Stark shift of methylphosphine at 200 kV/cm

Treat methylphosphine (SMILES CP) as a rigid rotor with principal axes a, b and c, ignoring nuclear spin. Its calculated dipole (B3LYP/def2-SVPD) is 0.95 D along the a axis and 0.55 D along the c axis. With no angular momentum about the field, a state is a function of the field's direction n = (x, y, z) in the frame (a, b, c). In GHz, with its rounded rotational constants, a coupling of 0.5034 per D·kV/cm and L = −i n×∇ on the unit sphere,

H = 70.92 L_x² + 11.59 L_y² + 11.49 L_z² − 95.6x − 55.4z.

Bound its lowest eigenvalue E, and how well 200 kV/cm orients the dipole. All claims are about this model, not about experiment.

Bounds, including derived ones and any figure marked "at least", are rounded outwards (lower ones down, upper ones up), and the field term's minimum is rounded down. Gaps and percentages come from the printed bounds.

The field term alone gives E ≥ −110.493. To use the kinetic energy, take Barta's bound E ≥ min Hψ/ψ with ψ = exp(k·n). The linear part of this local energy is (23.08k_x − 95.6)x + (82.51k_z − 55.4)z, when k_y = 0, and the rest is −70.92(n×k)_x² − 11.59(n×k)_y² − 11.49(n×k)_z². Cancelling the linear part, with k ≈ (4.14, 0, 0.671), proves E ≥ −230, worse than before. The better choice k = (1.56, 0, 0.44) has

Hψ/ψ ≈ −59.595x − 19.096z − 2.244x² + 15.911xz − 41.692y² − 28.205z².

Add 41.7(x² + y² + z² − 1), which is zero, and complete the squares:

39.46(x + 0.2016z − 0.7552)² + 0.007824y² + 11.89(z − 0.2977)² − 65.257.

Done in exact fractions, this gives E ≥ −65.26.

From above, k = (1.9, 0, 0.5) has |⟨n⟩| = coth 2|k| − 1/(2|k|) = 0.746280, with |k| = 1.96469, and energy (0.746280/1.96469)(11.54·1.9² + 41.255·0.5² − 95.6·1.9 − 55.4·0.5). Hence E ≤ −59.77.

For a convergent ladder, keep the spherical harmonics up to J, and within the rest replace the field term by its minimum, about −110.493. That lowers H and leaves only shell J + 1 coupled; higher shells lie above 11.49(J + 2)(J + 3) − 110.493. At J = 0 the coupled levels solve E = −95.6²/[3(−87.4 − E)] − 55.4²/[3(−28.0 − E)], the rest of shell 1 lies at −28.1, and the bound is the least of all these.

J | lower | Ritz (upper) | gap/|E| | time
0 | −117 | 0 | 195% | 5 ms
1 | −82 | −49 | 55% | 4 ms
2 | −61.2 | −58.9 | 3.8% | 4 ms
3 | −60.038 | −59.970 | 0.11% | 6 ms
4 | −60.0156 | −60.0144 | 0.0020% | 7 ms
5 | −60.015307 | −60.015296 | 1.8×10⁻⁵% | 9 ms
6 | −60.015305 | −60.015304 | 1.7×10⁻⁶% | 10 ms

So the exponentials miss E by 8.7% from below and 0.41% from above, and the ladder passes them at J = 2 and J = 3. Second-order perturbation theory, −(95.6²/23.08 + 55.4²/82.51)/3 = −144.4, is too low by at least 84. Harmonic libration about the field, with quanta 50.61 and 76.42, gives half their sum less 110.493, or −46.98, too high by at least 13. Taken alone, the dipole along a gives [−54.622, −54.621] and the dipole along c gives [−11.446, −11.445]; their sum is too low by at least 6.0.

E is concave in the field, and its slope against the relative field is −√(95.6² + 55.4²)⟨cos⟩, for the angle between dipole and field. At 198 and 202 kV/cm it is at least −59.2194 and −60.8128, against at most −60.0153 midway. So (−59.2194 + 60.0153)/0.01 ≤ √(95.6² + 55.4²)⟨cos⟩ ≤ (−60.0153 + 60.8128)/0.01, and for methylphosphine ⟨cos⟩ lies in [0.7203, 0.7218]. The last Ritz state has ⟨n⟩ = (0.721, 0, 0.194), uncertified, for a dipole along (0.865, 0, 0.501). The next eigenvalue of this H, 23.08 above E without a field, lies in [11.23423, 11.23425] by the last row's matrices, which is 71.2495 to 71.2496 above it.

Gaps and ratios use the printed bounds unless stated. Intermediate decimals and uncertified values are each rounded from full precision. The comparisons with E use the table's best bounds, which are tighter than the worked exponentials'.